Seven quantum particles joined as two 3-cliques linked through 1 particle: bounds from springs

Seven distinguishable particles of mass 1, except that numbers 3 and 4 have mass 4, move in the three-dimensional continuum at zero total momentum. They are bonded along 12, 13, 23, 37, 45, 46, 47, 56, and H = Σpᵢ²/2mᵢ + Σ_bonds v(r), with ħ = 1. Bound the ground-state energy E for v = −1/r and v = r⁴.

Bounds are rounded outwards (lower ones down, upper ones up), and the constants in their formulas in the safe direction. Percentages come from the printed numbers.

If the kinetic energy is at least Σap², with each p conjugate to its bond, then E is at least the sum of the lowest levels e(a) of ap² + v. The naive split divides each particle's 1/2m equally among its bonds. Any springs kr²/2 on the bonds give a split that wastes nothing: if their ground state has ⟨r²⟩ = (3/2)D on a bond, then a = kD²/2 and p = Σₗ⟨rₗ·r⟩pₗ/⟨r²⟩ (optimized Hall–Post). In the tables D, a and e are rounded down in turn, and sums count each bond of a row. For k = 1 the normal modes' z = ω² solve (z − 3)²(4z² − 7z + 1)(4z² − 15z + 13) = 0, and are 0.157, 1.36, 1.59, 2.39, 3, 3, so Σω = ΣD ≈ 7.83.
bonds | naive a | D | a
12, 56 | 1/4 + 1/4 = 1/2 | 1.15470 | 0.66666
13, 23, 45, 46 | 1/4 + 1/24 = 7/24 | 0.89463 | 0.40018
37, 47 | 1/24 + 1/4 = 7/24 | 0.97329 | 0.47364

For v = −1/r, scaling gives e(a) = −0.25/a. The best springs obey k ∝ 1/D^(3/2), solved by iteration (0.05 s) and rounded.
bond | naive e | e at k = 1 | tuned k | D | a | e
12 (×2) | −0.5000 | −0.3751 | 0.58 | 1.3608 | 0.5370 | −0.4656
13 (×4) | −0.8572 | −0.6248 | 1 | 0.9468 | 0.4482 | −0.5578
37 (×2) | −0.8572 | −0.5279 | 0.85 | 1.0542 | 0.4723 | −0.5294
Summing over bonds gives E ≥ −6.1432 (naive), −4.3052 (k = 1) and −4.2212 (tuned k). Parabolas α + 0.122 kr²/2 that touch v lie above it, so envelope theory gives Σα + (3/2)Σω ≤ −5.6260 + 10.7370 × √0.122, and E ≤ −1.8757. A Gaussian with variances sD has ⟨H⟩ ≤ 2.6843/s − 6.2020/√s, so E ≤ −3.5823 at s = 0.749. Write it as exp(−ρ²/4s). Any function of this hyperradius ρ sees at most −0.59652∇² − 25.198/ρ in 18 dimensions, the operator that reproduces those terms, so E ≤ −3.6830.
Thus −4.2212 ≤ E ≤ −3.6830. Relative to the best upper bound, the three splits fall short by 67%, 17% and 15%, and the envelope misses by 49%. Tuning the springs closes 14% of the gap left at k = 1.

For v = r⁴, scaling gives e(a) ≥ 3.79967 a^(2/3). The best springs obey k ∝ D, solved by iteration (0.06 s) and rounded.
bond | naive e | e at k = 1 | tuned k | D | a | e
12 (×2) | 2.393 | 2.8996 | 1 | 1.19309 | 0.71173 | 3.0289
13 (×4) | 1.671 | 2.0633 | 0.81 | 0.97122 | 0.38202 | 2.0004
37 (×2) | 1.671 | 2.3087 | 0.87 | 1.04412 | 0.47423 | 2.3106
Summing over bonds gives E ≥ 14.812 (naive), 18.6698 (k = 1) and 18.6806 (tuned k). Parabolas α + 3.72 kr²/2 that touch v lie below it, so envelope theory gives Σα + (3/2)Σω ≥ −5.309 + 11.024 × √3.72, and E ≥ 15.953. A Gaussian with variances sD has ⟨H⟩ ≤ 2.7562/s + 132.01 s², so E ≤ 18.917 at s = 0.219. Functions of its hyperradius see at most −0.61249∇² + 0.36670 ρ⁴ in 18 dimensions, so E ≤ 18.855.
Thus 18.6806 ≤ E ≤ 18.855. Relative to the best upper bound, the three splits fall short by 21%, 0.98% and 0.92%, and the envelope misses by 15%. Tuning the springs closes 6% of the gap left at k = 1.